Stretching zero-point energy of IHI⁻

Consider the 2 bonds of IHI⁻, leaving out all other motion: 1 and 2 are I–H (1.935 Å, a = 1.57 Å⁻¹). With Δrᵢ a bond's extension and aᵢ its Morse parameter, let xᵢ = aᵢΔrᵢ ∈ ℝ, pᵢ = −i∂/∂xᵢ and yᵢ = 1 − exp(−xᵢ). Wilson's kinetic matrix and B3LYP/def2-TZVPPD force constants, rounded and without couplings under 0.4%, give symmetric matrices g and f. In cm⁻¹, H = p·gp + y·fy, with

p·gp = 41.56(p₁² + p₂²) − 82.46p₁p₂,
y·fy = 7697(y₁² + y₂²) + 12620y₁y₂.

Bound its lowest eigenvalue E. All claims are about this model, not about experiment.

Bounds, including any figure marked "at least" or "at most", are rounded outwards (lower ones down, upper ones up); within lower bounds, ε and d·η/2 are rounded up, and the bonds' energies down, while the full N is shrunk slightly. The percentages below come from the printed numbers.

Uncoupled, each bond would be a Morse oscillator with energy √(gᵢᵢfᵢᵢ) − gᵢᵢ/4, in all 2·555.196 = 1110.392. Since |2gᵢⱼpᵢpⱼ| ≤ ε(gᵢᵢpᵢ² + gⱼⱼpⱼ²) for ε = |gᵢⱼ|/√(gᵢᵢgⱼⱼ), and likewise for f, paying for the cross terms leaves the shares (0.007, 0.007) of the gᵢᵢ and (0.18, 0.18) of the fᵢᵢ. So E ≥ 2·20 = 40, and with one quantum in bond 1 the next level is at least 79.57.

Completing a square with any vector field F(x) gives p·gp ≥ div F − F·g⁻¹F. Take F = N(y − η) for a matrix N with diagonal d, so that div F = Σdᵢ(1 − yᵢ), and put η = f⁻¹d/2. What remains is a quadratic form, and

E ≥ tr N − d·η/2 whenever f − Nᵀg⁻¹N ⪰ 0.

For N = diag(67.9, 67.9) that matrix has the pivots 684, 70.2, and E ≥ 135.8 − 0.17. The choice N = √(gf) makes the matrix vanish. Its trace is half the sum of the harmonic frequencies 136.0, 677.7, which before their rounding is at least 406.85. It has d = (203.43, 203.43) and η = (0.00726, 0.00726), whose unrounded values give d·η/2 ≤ 1.48. A rounded version that passes the test exactly is N = [203.42, −135.44; −135.44, 203.42], which gives 405.3.

From above, take the product of exp(−bᵢ(1 − mᵢ)xᵢ + bᵢyᵢ), with b = (13.61, 13.61) and means ⟨y⟩ = m = (0.0202, 0.0202). Its energy is 554.21 (kinetic) + 554.12 (variances) + 11.43 (m·fm). Ritz's method multiplies it by polynomials in y. Each distance below is to the best opposite bound, 405.37 or 442.5, relative to the anharmonic correction 1.48.

method | bound | distance | time
N diagonal | ≥ 135.63 | 20700% | 20 ms
N full (4 entries) | ≥ 405.37 | 2510% | 1 ms
degree 0 (1 function) | ≤ 1119.8 | 48300% | 10 ms
degree 2 (6 functions) | ≤ 743.4 | 22800% | 10 ms
degree 4 (15 functions) | ≤ 621.6 | 14600% | 10 ms
degree 6 (28 functions) | ≤ 563.9 | 10700% | 10 ms
degree 8 (45 functions) | ≤ 522.1 | 7890% | 20 ms
degree 12 (91 functions) | ≤ 480.9 | 5100% | 20 ms
degree 16 (153 functions) | ≤ 464.3 | 3980% | 20 ms
degree 24 (325 functions) | ≤ 449.8 | 3000% | 30 ms
degree 40 (861 functions) | ≤ 442.5 | 2510% | 70 ms

Temple's inequality cannot start, since 79.57 is 363 below the trial energy. So 405.37 ≤ E ≤ 442.5 for IHI⁻, and the uncoupled value is too high by at least 660.

Relative to the diagonal, bonds 1 and 2 are coupled by −0.992 in g and 0.820 in f, and their y's have correlation −0.911 in the Ritz state. Ignoring it costs at most 310 from below (N diagonal) and at most 720 from above (a product).

Gaps and ratios use the printed bounds unless stated. Intermediate decimals and uncertified values are each rounded from full precision. The final lower bound is that of the full N, kept to eight decimals. The rounded N that is printed proves less.